Order of two Bloch levels at k = (1, 0) in a centred rectangular lattice with plane group cm

A particle in the infinite continuum has H = −∇² + V, with

V = 0.4 C₁ − 0.3 C₂ − 0.2 C₃
C₁ = cos x cos y
C₂ = cos x sin y
C₃ = sin 2y

The coordinates are the phases bᵢ·r of the conventional cell's reciprocal basis, so ∇² = ∂x² + 1.5∂y², with energies in units of ħ²b₁²/2m. Reciprocal vectors G = (h, j) have integer entries with h + j even, and |G|² = h² + 1.5j².

At Bloch vector k = (1, 0), sector A is even under (x, y) → (−x, y). Sector B is odd under (−x, y). Bound their lowest levels, E_A and E_B, and Δ = E_B − E_A.

Bounds are rounded outwards (lower ones down, upper ones up). Percentages, and bounds on Δ for this V, come from the printed numbers.

Term by term V ≥ −(0.4×1 + 0.3×1 + 0.2×1) = −0.9, and subdividing the cell proves V ≥ v = −0.411.

Sector A has symmetrized waves of kinetic energy 1, 1.5, 1.5, …, of which eight are needed.

function | kinetic energy t | mean square
f₁ = cos x | 1 | 1/2
f₂ = cos y | 1.5 | 1/2
f₃ = sin y | 1.5 | 1/2
f₄ = cos 2x cos y | 5.5 | 1/4
f₅ = cos 2x sin y | 5.5 | 1/4
f₆ = cos x cos 2y | 7 | 1/4
f₇ = cos x sin 2y | 7 | 1/4
f₈ = sin 3y | 13.5 | 1/2

C₁f₁ = (1/2) f₂ + (1/2) f₄
C₂f₁ = (1/2) f₃ + (1/2) f₅
C₃f₁ = f₇
Vf₁ = 0.2 f₂ − 0.15 f₃ + 0.2 f₄ − 0.15 f₅ − 0.2 f₇
C₁f₂ = (1/2) f₁ + (1/2) f₆
C₂f₂ = (1/2) f₇
C₃f₂ = (1/2) f₃ + (1/2) f₈
Vf₂ = 0.2 f₁ − 0.1 f₃ + 0.2 f₆ − 0.15 f₇ − 0.1 f₈

So f₁ has energy θ = 1, and squared couplings (after normalization) w₂ = 0.2² = 0.04, w₃ = 0.15² = 0.0225, w₄ = 0.2²/2 = 0.02, w₅ = 0.15²/2 = 0.01125 and w₇ = 0.2²/2 = 0.02. Orthogonal to f₁ and f₂, H ≥ t + v ≥ 1.5 − 0.411 = 1.089. So E = 0.86 is a lower bound if the Schur complement of H − E on f₁ and f₂ is nonnegative. Each other function lowers that by at most the product of its couplings over t + v − E, which leaves 1/2 × [[a, b], [b, c]], with
a = 0.14 − 0.0225/0.229 − 0.03125/4.229 − 0.02/5.729 ≥ 0.0308
c = 0.64 − 0.01/0.229 − 0.03125/5.729 − 0.01/12.229 ≥ 0.59
|b| = |0.2 − 0.015/0.229 − 0.015/5.729| ≤ 0.1319
As a > 0 and ac ≥ b², E_A ≥ 0.86. From above, f₁ + u f₂ has energy (1 + 0.4 u + 1.5 u²)/(1 + u²), and u = −0.35 gives E_A ≤ 0.930.

Sector B starts at t = 1, 5.5, 5.5, …, of which nine are needed.

function | t | mean square
g₁ = sin x | 1 | 1/2
g₂ = sin 2x sin y | 5.5 | 1/4
g₃ = sin 2x cos y | 5.5 | 1/4
g₄ = sin x sin 2y | 7 | 1/4
g₅ = sin x cos 2y | 7 | 1/4
g₆ = sin 3x | 9 | 1/2
g₇ = sin 3x sin 2y | 15 | 1/4
g₈ = sin 3x cos 2y | 15 | 1/4
g₉ = sin 2x sin 3y | 17.5 | 1/4

C₁g₁ = (1/2) g₃
C₂g₁ = (1/2) g₂
C₃g₁ = g₄
Vg₁ = −0.15 g₂ + 0.2 g₃ − 0.2 g₄
C₁g₃ = (1/4) g₁ + (1/4) g₅ + (1/4) g₆ + (1/4) g₈
C₂g₃ = (1/4) g₄ + (1/4) g₇
C₃g₃ = (1/2) g₂ + (1/2) g₉
Vg₃ = 0.1 g₁ − 0.1 g₂ − 0.075 g₄ + 0.1 g₅ + 0.1 g₆ − 0.075 g₇ + 0.1 g₈ − 0.1 g₉

Here θ = 1, and w₂ = 0.15²/2 = 0.01125, w₃ = 0.2²/2 = 0.02 and w₄ = 0.2²/2 = 0.02. Keeping g₁ and g₃, with E = 0.9895 below 5.5 − 0.411:
a = 0.0105 − 0.01125/4.0995 − 0.02/5.5995 ≥ 0.00418
c = 2.25525 − 0.005/4.0995 − 0.0078125/5.5995 − 0.01/7.5995 − 0.0078125/13.5995 − 0.005/16.0995 ≥ 2.25043
|b| = |0.1 − 0.0075/4.0995 − 0.0075/5.5995| ≤ 0.09684
As a > 0 and ac ≥ b², E_B ≥ 0.9895. From above, g₁ + u g₃ has energy (1 + 0.2 u + 2.75 u²)/(1 + 0.5 u²), and u = −0.044 gives E_B ≤ 0.9956.

So far 0.0595 ≤ Δ ≤ 0.1356, which already puts A lower. Now let P project on a sector's n functions of least kinetic energy, listed above or not. Ritz's upper bound ignores the rest. Schur's lower bound keeps the couplings to them, but lowers V to −0.411 among them. Aronszajn's lowers W = V + 0.411 ≥ 0 to WP(PWP)⁻¹PW, and also bounds the second level, which Temple's inequality needs.

sector | n | Ritz (upper) | Schur | Aronszajn | Temple | (upper − best lower)/splitting | time
A | 1 | 1.00 | 0.78 | 0.84 | −0.28 | 181% | 3 ms
A | 3 | 0.9089 | 0.9010 | 0.9012 | 0.8370 | 8.7% | 3 ms
A | 7 | 0.90203 | 0.90190 | 0.90191 | 0.89924 | 0.14% | 3 ms
A | 16 | 0.90191296 | 0.90191291 | 0.90191292 | 0.90191127 | 4.5×10⁻⁵% | 4 ms
B | 1 | 1.000 | 0.988 | 0.989 | 0.987 | 12% | 3 ms
B | 3 | 0.9933 | 0.9898 | 0.9898 | 0.9889 | 4.0% | 3 ms
B | 8 | 0.9900909 | 0.9900878 | 0.9900879 | 0.9900797 | 0.0034% | 3 ms
B | 19 | 0.99008798 | 0.99008797 | 0.99008797 | 0.99008797 | 1.1×10⁻⁵% | 4 ms

Hence 0.08817501 ≤ Δ ≤ 0.08817506, and A is lower. Among all the levels at this k (uncertified), E_A is band 1 and E_B is band 2.

First-order perturbation theory gives Δ = 0, missing the splitting. Second order gives 1 − 0.0625/0.5 − 0.03125/4.5 − 0.02/6 ≈ 0.8647222 for A, which is provably too low, by about 42% of |Δ|. For B it gives 1 − 0.03125/4.5 − 0.02/6 ≈ 0.9897222, which is provably too low, by about 0.41% of |Δ|.

With λV in place of V, the two unrounded second-order sums predict Δ ≈ 0.125 λ².

λ | predicted | certified Δ
−1 | 0.125 | [0.121, 0.122]
0.25 | 0.00781 | [0.00729, 0.00730]
0.5 | 0.0313 | [0.0267, 0.0268]
1 | 0.125 | [0.0881, 0.0882]
2 | 0.500 | [0.247, 0.248]
4 | 2.00 | [0.587, 0.588]